Casimir inequalities for a spin-(1, 2, ½, 3/2, ½) Heisenberg strip with five sites, one triangle and one pendant spin per cell

Each cell n ∈ ℤ has spins aₙ, bₙ, cₙ, dₙ and fₙ of lengths 1, 2, ½, 3/2 and ½ (ħ = 1), and

H = Σₙ [aₙ·bₙ + aₙ·cₙ + bₙ·cₙ + cₙ·dₙ + cₙ·fₙ + fₙ·aₙ₊₁].

Bound the ground-state energy per cell, e, in exact rationals by adding angular momenta.

Bounds and percentage ranges are rounded outwards (lower ends down, upper ends up). The gap and percentages come from the printed bounds.

Averaged over n, let x = ⟨aₙ·bₙ⟩, y = ⟨aₙ·cₙ⟩, z = ⟨bₙ·cₙ⟩, u = ⟨cₙ·dₙ⟩, v = ⟨cₙ·fₙ⟩ and w = ⟨fₙ·aₙ₊₁⟩, so that e = x + y + z + u + v + w. A block here is two groups of spins, with one coupling inside each and one between them. The pairs in a group of total length A add up to [A(A + 1) − Σs(s + 1)]/2, and groups of lengths A ≥ B have a scalar product in [−B(A + 1), AB]. A block's lowest level is a linear inequality on the means, and a linear program combines these.

Single bonds give x ≥ −3, y ≥ −1, z ≥ −3/2, u ≥ −5/4, v ≥ −3/4 and w ≥ −1, so e ≥ −3 − 1 − 3/2 − 5/4 − 3/4 − 1 = −17/2 = −8.5.

Blocks of three spins:
- With a₁ + c₁ of length ½ or 3/2, b₁·(a₁ + c₁) + 2 a₁·c₁ is at least −3/2 − 2 = −7/2 or −9/2 + 1 = −7/2, so x + 2y + z ≥ −7/2 (the last optimum had −13/2).
- a₂·(f₁ + b₂) ≥ −1×(5/2 + 1), so x + w ≥ −7/2 (was −4).
- c₁·(b₁ + d₁) ≥ −½×(7/2 + 1), so z + u ≥ −9/4 (was −11/4).
- c₁·(d₁ + f₁) ≥ −½×(2 + 1), so u + v ≥ −3/2 (was −2).
- f₁·(c₁ + a₂) ≥ −½×(3/2 + 1), so v + w ≥ −5/4 (was −7/4).
Then e = (1/2)(x + 2y + z) + (1/2)(x + w) + (1/2)(z + u) + (1/2)(u + v) + (1/2)(v + w) ≥ −7/4 − 7/4 − 9/8 − 3/4 − 5/8 = −6. An optimal point is x = −5/2, y = 0, z = −1, u = −5/4, v = −1/4, w = −1. Such blocks of four, five or six gain nothing in x, y, z, u, v and w alone.

Bring in the uncoupled p = ⟨fₙ·bₙ₊₁⟩ and q = ⟨fₙ·cₙ₊₁⟩, which must cancel in the end:
- With f₁ + b₂ + c₂ of length 1, 2 or 3, 3 a₂·(f₁ + b₂ + c₂) + f₁·b₂ + f₁·c₂ + b₂·c₂ is at least −6 − 11/4 = −35/4, −9 − 3/4 = −39/4 or −12 + 9/4 = −39/4, so 3x + 3y + z + 3w + p + q ≥ −39/4.
- c₁·(b₁ + d₁ + f₁) ≥ −½×(4 + 1), so z + u + v ≥ −5/2.
- With b₂ + c₂ of length 3/2 or 5/2, −5 f₁·(b₂ + c₂) + b₂·c₂ is at least −15/4 − 3/2 = −21/4 or −25/4 + 1 = −21/4, so z − 5p − 5q ≥ −21/4.
Then e = (1/3)(3x + 3y + z + 3w + p + q) + (3/5)(z + u + v) + (1/15)(z − 5p − 5q) + (2/5)(u + v) ≥ −13/4 − 3/2 − 7/20 − 3/5 = −57/10 = −5.7. An optimal point is x = −3, y = 3/10, z = −1, u = −3/4, v = −3/4, w = −1/2, p = 1, q = −3/20.

All two-group blocks of up to six among seven consecutive spins (ordered a₁, b₁, c₁, d₁, f₁, a₂, …), with 30 unknowns, give e ≥ −5.6162 from 18 inequalities, a separate certificate that is not printed. The uncoupled p and q were picked with hindsight, by trying subsets of the means in this program's certificate.

From above, take products of blocks in which two groups at full length are coupled to their least total spin. The projection theorem gives the moments, and a bond between blocks has their product. Periods of 1 and 2 cells were searched.
- Single spins, repeated every cell: point a₁, c₁ up and b₁, d₁, f₁ down. Then x = −2, y = 1/2, z = −1, u = −3/4, v = −1/4 and w = −1/2, so e ≤ −4.
- Pairs, repeated every cell: couple b₁ with a₁ to total spin 1, pointing up, so that ⟨a₁·b₁⟩ = −3, ⟨bᶻ₁⟩ = 3/2 and ⟨aᶻ₁⟩ = −1/2; couple d₁ with c₁ to total spin 1, pointing up, so that ⟨c₁·d₁⟩ = −5/4, ⟨dᶻ₁⟩ = 5/4 and ⟨cᶻ₁⟩ = −1/4; point f₁ up. Then x = −3, y = 1/8, z = −3/8, u = −5/4, v = −1/8 and w = −1/4, so e ≤ −39/8 = −4.875.
- Up to five spins, repeated every cell: couple d₁ with c₁ to total spin 1, pointing up, so that ⟨c₁·d₁⟩ = −5/4, ⟨dᶻ₁⟩ = 5/4 and ⟨cᶻ₁⟩ = −1/4; couple f₁ + b₂ (spin 5/2) with a₂ to total spin 3/2, pointing up, so that ⟨f₁·a₂⟩ = −7/10, ⟨a₂·b₂⟩ = −14/5, ⟨fᶻ₁⟩ = 21/50, ⟨bᶻ₂⟩ = 42/25 and ⟨aᶻ₂⟩ = −3/5. Then x = −14/5, y = 3/20, z = −21/50, u = −5/4, v = −21/200 and w = −7/10, so e ≤ −41/8 = −5.125.

Numerically, locally translation-invariant density matrices on 8 spins certify e ≥ −5.503 (2 s for the best cluster tried), and a matrix-product state of bond dimension 32 certifies e ≤ −5.487 (1 s). The gap between the rational bounds −5.6162 (from all two-group blocks) and −41/8 is 0.4912, about 9.0% of |e| ≈ 5.487. By the numerical bounds, the rational lower bound's own error is 23 to 27% of that gap.

The matrix-product state has x = −2.781, y = 0.341, z = −1.062, u = −1.023, v = −0.267, w = −0.695, p = 0.953 and q = −0.155 (uncertified). Its excess over −57/10 is the sum of each inequality's slack times its multiplier:

inequality | slack | multiplier | product
3x + 3y + z + 3w + p + q ≥ −39/4 | 0.081 | 1/3 | 0.027
z + u + v ≥ −5/2 | 0.148 | 3/5 | 0.089
z − 5p − 5q ≥ −21/4 | 0.198 | 1/15 | 0.013
u + v ≥ −3/2 | 0.210 | 2/5 | 0.084

These products, from the rounded means, add up to 0.213.

With coupling J on the w bonds, e = x + y + z + u + v + Jw. Keep to coupled pairs. Other blocks then matter too:
- With b₁ + c₁ of length 3/2 or 5/2, 5 a₁·(b₁ + c₁) + 2 b₁·c₁ is at least −25/2 − 3 = −31/2 or −35/2 + 2 = −31/2, so 5x + 5y + 2z ≥ −31/2.

J | optimal x, y, z, u, v, w | e ≥
0 to 1/2 | −29/10, 1/5, −1, −5/4, −1/4, −3/5 | −26/5 − (3/5)J
1/2 to 4 | −5/2, 0, −1, −5/4, −1/4, −1 | −5 − J